Weighted cluster bounds for the t–Jz model on the diamond chain at n = 2/3

Spin-½ electrons move on an infinite one-dimensional lattice with sites A, B and C in each cell, and the operators c are projected so that no site is doubly occupied. Each cell's bonds, with the far end's cell offset in brackets, are A–B, A–C, B–A(1), C–A(1). Coordination numbers are 4 for A, and 2 for B and C.

  H = Σ_bonds [−t T_ij + Jz(Sᶻ_i Sᶻ_j − (1/4) n_i n_j)],

with T_ij = Σ_σ (c†_iσ c_jσ + h.c.), n_i = n_i↑ + n_i↓ and S_i the spin at i. Here t = 1 and Jz = 0.3. There are n = 2/3 electrons per site, or 2 per cell, with any magnetization, and e is the ground-state energy per site. How well do clusters of 2 to 10 sites bound e from below?

Bounds are rounded outwards (lower ones down, upper ones up), and levels are rounded down unless marked “about”. Unless stated otherwise, gaps and percentages come from the printed numbers.

Single bonds. Sharing each site's terms equally among its bonds writes H − μ Σ n_i, with μ = 2.4, as a sum of two-site operators h.
  4 per cell (1 = A, 2 = B): h = −T_12 + 0.3 Sᶻ_1 Sᶻ_2 − 0.075 n_1 n_2 − 0.6 n_1 − 1.2 n_2. With N = 0 to 2 electrons the lowest levels are 0, −0.9 − 0.1√109 ≥ −1.9441 and −1.95.
A cell has ⟨Σ n_i⟩ = 2, so e ≥ [4 × (−1.95) + 2.4 × 2]/3 = −1.0000.

Upper bounds come from trial states. Uncorrelated sites, filled at random, have energy −2/45. A Fermi sea with one fixed spin direction on each site (a net spin of 0.33 per site) gives e ≤ −0.63372. Matrix-product states of bond dimension 16 and 40 give e ≤ −0.71615 and −0.71626. A gap is the distance from a lower bound to −0.71626, relative to the energy −2/45 + 0.71626 ≈ 0.67182 gained over the uncorrelated sites.

Anderson's clusters. Averaging a ground state over the lattice's symmetries keeps its energy and gives equivalent terms equal means. The equivalent sites are B ~ C. So if a cluster operator h has the same total coefficient, for each type of term, as one cell of H − μ Σ n_i, then 3e − 2μ = ⟨h⟩, which is at least the lowest level λ of h over all sectors of particle number and Sᶻ. Each bound has its own best μ, and a cluster's means refer to a mixture of the lowest states of h with the right density. The table gives the lower bound on e when each total is shared equally, and when the shares are optimized. Sites are named by position, so B1 is site B of cell 1.
row | sites | shape | bonds | largest sector | equal weights | optimized | gap | seconds
(a) | A0 B0 C0 | path | 2 | 6 | −0.99414 | −0.99414 | 41% | <0.1
(b) | A0 B0 A1 | path | 2 | 6 | −0.95556 | −0.95556 | 36% | <0.1
(c) | A0 B0 C0 A1 | 4-ring | 4 | 12 | −0.81960 | −0.81960 | 15% | <0.1
(d) | A0 B0 C0 A1 B1 | 4-ring, one dangling site | 5 | 30 | −0.81159 | −0.77986 | 9.5% | 0.3
(e) | A0 B0 C0 A1 B1 C1 | 4-ring, two dangling sites | 6 | 90 | −0.80662 | −0.75268 | 5.4% | 0.4
(f) | A0 B0 C0 A1 B1 C1 A2 | two 4-rings | 8 | 210 | −0.76125 | −0.72982 | 2.0% | 0.5
(g) | A0 B0 C0 A1 B1 C1 A2 B2 | two 4-rings, one dangling site | 9 | 560 | −0.76816 | −0.72883 | 1.9% | 2
(h) | A0 B0 C0 A1 B1 C1 A2 B2 C2 | two 4-rings, two dangling sites | 10 | 1680 | −0.77015 | −0.72629 | 1.5% | 6
(i) | A0 B0 C0 A1 B1 C1 A2 B2 C2 A3 | three 4-rings | 12 | 4200 | −0.74280 | −0.72051 | 0.63% | 11
With equal weights (g) and (h) each lose to some smaller cluster. Optimized, (f) with 7 sites beats every equal-weight row.

Number the sites as listed, from 1. Row (d) has bonds 12 13 24 34 45. Its optimized weights, at μ = 1.01, round to
  h = −1.4(T_12 + T_13)/2 − 2.1(T_24 + T_34)/2 − 0.5 T_45 − 0.1(Sᶻ_1 Sᶻ_2 + Sᶻ_1 Sᶻ_3)/2 + 0.68(Sᶻ_2 Sᶻ_4 + Sᶻ_3 Sᶻ_4)/2 + 0.62 Sᶻ_4 Sᶻ_5 + 0.07(n_1 n_2 + n_1 n_3)/2 − 0.29(n_2 n_4 + n_3 n_4)/2 − 0.08 n_4 n_5 − 0.59 n_1 − 0.42 n_4 − 2.02(n_2 + n_3)/2.
With 0, 1, 2, … electrons the lowest levels are about 0.00, −2.58, −4.15, −4.358, −4.363, −3.68. The proved minimum gives e ≥ [−4.36292 + 1.01 × 2]/3 ≥ −0.78098. A separate certificate, not shown, has less rounded coefficients, and its own minimum over all particle numbers gives −0.77986.

Row (e) has bonds 12 13 24 34 45 46. Its optimized weights, at μ = 0.63, round to
  h = −0.51(T_12 + T_13)/2 − 1.97(T_24 + T_34)/2 − 1.52(T_45 + T_46)/2 + 0.14(Sᶻ_1 Sᶻ_2 + Sᶻ_1 Sᶻ_3)/2 + 0.7(Sᶻ_2 Sᶻ_4 + Sᶻ_3 Sᶻ_4)/2 + 0.36(Sᶻ_4 Sᶻ_5 + Sᶻ_4 Sᶻ_6)/2 − 0.39(n_1 n_2 + n_1 n_3)/2 − 0.12(n_2 n_4 + n_3 n_4)/2 + 0.21(n_4 n_5 + n_4 n_6)/2 + 0.09 n_1 − 0.72 n_4 − 0.77(n_2 + n_3)/2 − 0.49(n_5 + n_6)/2.
The levels are about 0.00, −2.31, −3.15, −3.38, −3.518, −3.511, −2.49. The proved minimum gives e ≥ [−3.51807 + 0.63 × 2]/3 = −0.75269. A separate certificate with less rounded coefficients gives −0.75268.

Row (h) has bonds 12 13 24 34 45 46 57 67 78 79. In its certificate, at μ = 0.72, h is the sum over rows of the coefficient times the average of the operators.
operators | equal share | mean at equal shares (uncertified) | optimized coefficient, rounded
T_ij, total −4:
  T_12, T_13 | 1/5 | 0.69 | −0.22
  T_24, T_34 | 1/5 | 0.50 | −0.93
  T_45, T_46 | 1/5 | 0.52 | −1.33
  T_57, T_67 | 1/5 | 0.50 | −1.04
  T_78, T_79 | 1/5 | 0.51 | −0.48
Sᶻ_i Sᶻ_j, total 1.2:
  Sᶻ_1 Sᶻ_2, Sᶻ_1 Sᶻ_3 | 1/5 | −0.05 | 0.16
  Sᶻ_2 Sᶻ_4, Sᶻ_3 Sᶻ_4 | 1/5 | −0.02 | 0.14
  Sᶻ_4 Sᶻ_5, Sᶻ_4 Sᶻ_6 | 1/5 | −0.03 | 0.4
  Sᶻ_5 Sᶻ_7, Sᶻ_6 Sᶻ_7 | 1/5 | −0.02 | 0.62
  Sᶻ_7 Sᶻ_8, Sᶻ_7 Sᶻ_9 | 1/5 | −0.04 | −0.12
n_i n_j, total −0.3:
  n_1 n_2, n_1 n_3 | 1/5 | 0.21 | −0.08
  n_2 n_4, n_3 n_4 | 1/5 | 0.27 | 0.01
  n_4 n_5, n_4 n_6 | 1/5 | 0.32 | −0.12
  n_5 n_7, n_6 n_7 | 1/5 | 0.33 | −0.12
  n_7 n_8, n_7 n_9 | 1/5 | 0.39 | 0.01
n_i on A, total −0.72:
  n_1 | 1/3 | 0.53 | −0.02
  n_4 | 1/3 | 0.53 | −0.43
  n_7 | 1/3 | 0.54 | −0.27
n_i on B and C, total −1.44:
  n_2, n_3 | 1/3 | 0.62 | −0.39
  n_5, n_6 | 1/3 | 0.73 | −1.01
  n_8, n_9 | 1/3 | 0.86 | −0.04
The levels are about 0.00, −1.74, −2.84, −3.25, −3.51, −3.605, −3.620, −3.620, −3.42, −2.82. The proved minimum gives e ≥ [−3.61976 + 0.72 × 2]/3 ≥ −0.72659. A separate certificate with less rounded coefficients gives −0.72629. Equal weights let ⟨n_8⟩ exceed ⟨n_2⟩ by 0.24, and the optimum brings both to about 0.73.

Reweighting (h) gains 0.04386, or 81% of its gap at equal weights. By the unrounded bounds of separate runs, reweighting only T_ij gives 62% of that gain, only n_i gives 58%, only n_i n_j gives 29% and only Sᶻ_i Sᶻ_j gives 20%. Reweighting all but T_ij gives 88%, all but n_i gives 96%, all but n_i n_j gives over 99% and all but Sᶻ_i Sᶻ_j gives 99%.

The gap 0.01003 of (h) splits among the terms of H by the difference of their uncertified means:
term | coefficient per site | mean in the bound | in the best trial state | part of the gap
T_ij | −4/3 | 0.51087 | 0.50440 | 0.0086
Sᶻ_i Sᶻ_j | 0.4 | −0.02829 | −0.02608 | 0.0009
n_i n_j | −0.1 | 0.33821 | 0.33296 | 0.0005

Result: −0.72051 ≤ e ≤ −0.71626, a gap of 0.63%. The lower bound comes from row (i), by a separate certificate that is not shown. The best mean-field energy found, −0.63372, is too high by 0.08254 to 0.08679.